Electrons at fillings 1/4, 2/5 and 4/7 of a Landau level that is 90% n = 1 and 10% n = 0, with softened Coulomb repulsion

Spin-polarized electrons on the infinite plane are confined to a Landau level that is 90% n = 1 and 10% n = 0, with ν particles per flux quantum. Lengths are in magnetic lengths ℓ, and energies in e²/ℓ. The Coulomb law is softened over a length 0.4. The pair potential is v(r) = 1/√(r² + 0.16), with transform v̂(k) = 2π exp(−0.4k)/k. The level's form factor is F = 1 − (9/20)x, with x = k². We bound ε, the least interaction energy per particle less the uniform mean field, in this projected model.

Bounds are rounded outwards: lower ones and their terms down, and upper ones (the trial states' energies) up. Gaps and percentages come from the printed numbers.

The guiding centres Rⱼ have a structure factor s = ⟨|Σⱼ exp(ik·Rⱼ)|²⟩/N ≥ 0, averaged over angles and without the mean density's peak. Write x = k² and [f] = ∫s f exp(−x/2) dx. A particle has on average aₘ = 2ν − 2(−1)ᵐ + [Lₘ] ≥ 0 partners of relative angular momentum m, with Laguerre's Lₘ(x). The statistics make aₘ = 0 for even m. Pairs of holes can't be negative in number either, so aₘ ≥ 8 − 4/ν for odd m. With U = (1 − (9/20)x)² v̂/(4π), ε = ε₀ + [U]/2, where ε₀ = −½∫U exp(−x/2) dx = −0.32802, rounded down. Since s ≥ 0, any W ≤ U has [W] ≤ [U]. A certificate is a W whose moment the constraints bound from below. Interval arithmetic proves each inequality for all x > 0.

Those are the pair constraints. For three-fermion operators O, ⟨O†O + OO†⟩ ≥ 0 gives matrix conditions on the same unknowns. T2 is for a pair with odd m and a hole with angular momentum j about it, up to some m + j. Its diagonal is aₘ/4 + [ψ] ≥ 1, where ψ = 2(i!/(i + l)!) xˡ Lᵢ⁽ˡ⁾(x)² exp(−x/2), i = min(m, j) and l = |m − j|. T1 is for three particles, up to some total angular momentum, and starts with 3a₁ + a₃ ≥ 16 − 16/(3ν).

ν = 1/4. Use T2 for m = 1 and j = 2, with ψ = x(2 − x)² exp(−x/2).
W = 0.0519L₀ + 0.02395L₁ + 0.0249L₂ + 0.0036L₃ + 0.023ψ = 0.10435 − 0.08455x + 0.0357x²/2 − 0.0036x³/6 + 0.023ψ ≤ U

x | 0.5 | 1 | 2 | 4 | 7.2 | 11.6 | 15
U | 0.3201 | 0.1014 | 0.0020 | 0.0719 | 0.3196 | 0.6694 | 0.9067
W | 0.0866 | 0.0510 | 0.0019 | 0.0632 | 0.3193 | 0.6634 | 0.8596

So [W] = 0.1215 − 0.2087ν + 0.0182a₁ + 0.0036a₃ + 0.023(a₁/4 + [ψ] − 1), and ε ≥ −0.32802 + 0.03466 = −0.29336.

ν = 2/5. Use T2 for m = 1 and j = 2, with ψ = x(2 − x)² exp(−x/2). The optimum with pair constraints alone violates it, with a₁/4 + [ψ] = 0.705.
W = 0.04L₀ + 0.014975L₁ + 0.0229L₂ + 0.0034L₃ + 0.0191ψ = 0.081275 − 0.070975x + 0.0331x²/2 − 0.0034x³/6 + 0.0191ψ ≤ U

x | 0.5 | 1 | 2.2 | 4 | 6.9 | 11.2 | 15
U | 0.3201 | 0.1014 | 0.00002 | 0.0719 | 0.2949 | 0.6394 | 0.9067
W | 0.0666 | 0.0379 | −0.0002 | 0.0673 | 0.2938 | 0.6332 | 0.8547

So [W] ≥ 0.05219 + 0.0191(a₁/4 + [ψ] − 1) + 0.0034(3a₁ + a₃ − 8/3), and ε ≥ −0.32802 + 0.02609 = −0.30193.

ν = 4/7. Use T2 for m = 1 and j = 2, with ψ = x(2 − x)² exp(−x/2). The optimum with pair constraints alone violates it, with a₁/4 + [ψ] = 0.771.
W = 0.0406L₀ + 0.0152L₁ + 0.0232L₂ + 0.0035L₃ + 0.0188ψ = 0.0825 − 0.0721x + 0.0337x²/2 − 0.0035x³/6 + 0.0188ψ ≤ U

x | 0.5 | 1 | 2.2 | 4 | 7.3 | 10.5 | 15
U | 0.3201 | 0.1014 | 0.00002 | 0.0719 | 0.3279 | 0.5858 | 0.9067
W | 0.0671 | 0.0381 | −0.0002 | 0.0671 | 0.3274 | 0.5827 | 0.8499

So [W] ≥ 0.03804 + 0.0188(a₁/4 + [ψ] − 1) + 0.0035(3a₁ + a₃ − 20/3), and ε ≥ −0.32802 + 0.01902 = −0.30900.

Upper bounds come from Hartree–Fock states. Uniform occupation gives νε₀, and each density wave adds its direct energy less its exchange.

State | ν = 1/4 | ν = 2/5 | ν = 4/7
uniform occupation | −0.0820 | −0.1312 | −0.1874
stripes | −0.2361 (period 5.1) | −0.2631 (period 4.9) | −0.2821 (period 4.8)
triangular Wigner crystal | −0.2643 | −0.2718 | −0.2866 (of holes)
triangular crystal of 2-particle bubbles | −0.2302 | −0.2708 | −0.2876 (of holes)
triangular crystal of 3-particle bubbles | −0.1783 | −0.2522 | −0.2769 (of holes)

Optimized lower bounds follow, first from the pair constraints up to a given m, and last with one group of them left out.

Constraints | ν = 1/4 | ν = 2/5 | ν = 4/7 | Time
s ≥ 0 alone | −0.3281 | −0.3281 | −0.3281 | –
m ≤ 1 | −0.3281 | −0.3281 | −0.3281 | 0.04 s
m ≤ 3 | −0.2946 | −0.3070 | −0.3134 | 0.06 s
m ≤ 5 | −0.2902 | −0.3068 | −0.3131 | 0.06 s
m ≤ 7 | −0.2902 | −0.3068 | −0.3131 | 0.07 s
m ≤ 11 | −0.2898 | −0.3060 | −0.3124 | 0.09 s
m ≤ 15 | −0.2894 | −0.3058 | −0.3123 | 0.1 s
m ≤ 19 | −0.2893 | −0.3058 | −0.3123 | 0.2 s
pairs and T1 to 15 | −0.2893 | −0.3015 | −0.3077 | 0.3 s
pairs and T2 to 4 | −0.2893 | −0.3024 | −0.3097 | 0.1 s
pairs and T2 to 10 | −0.2877 | −0.2964 | −0.3055 | 0.5 s
pairs and T1 to 15 and T2 to 16 | −0.2840 | −0.2939 | −0.3037 | 1.4 s
m ≤ 19 without the statistics' zeros | −0.2898 | −0.3068 | −0.3132 | –
m ≤ 19 without aₘ ≥ 0 | −0.3005 | −0.3060 | −0.3123 | –
m ≤ 19 without hole pairs | – | – | −0.3123 | –

With gaps relative to the best trial state's gain over uniform occupation:
At ν = 1/4, −0.2840 ≤ ε ≤ −0.2643 (11%); T1 and T2 close 21% of the gap that pairs leave.
At ν = 2/5, −0.2939 ≤ ε ≤ −0.2718 (16%); T1 and T2 close 35% of the gap that pairs leave.
At ν = 4/7, −0.3037 ≤ ε ≤ −0.2876 (16%); T1 and T2 close 35% of the gap that pairs leave.

The first amplitudes at the relaxations' optima are uncertified, and 0 means under 0.0005.

m | 1 | 3 | 5 | 7
pseudopotential Vₘ | 0.414 | 0.301 | 0.229 | 0.192
ν = 1/4: aₘ with pair constraints | 0 | 0 | 0.60 | 5.27
with T1 and T2 | 0 | 0 | 2.33 | 0.99
in the best trial state | 0.06 | 0.54 | 1.42 | 1.78
ν = 2/5: aₘ with pair constraints | 0.64 | 0 | 5.19 | 1.59
with T1 and T2 | 0.54 | 1.35 | 2.64 | 1.51
in the best trial state | 0.59 | 2.01 | 2.12 | 1.28
ν = 4/7: aₘ with pair constraints | 1.66 | 1.00 | 4.89 | 2.25
with T1 and T2 | 1.53 | 2.12 | 3.01 | 2.19
in the best trial state | 1.91 | 1.82 | 2.41 | 2.66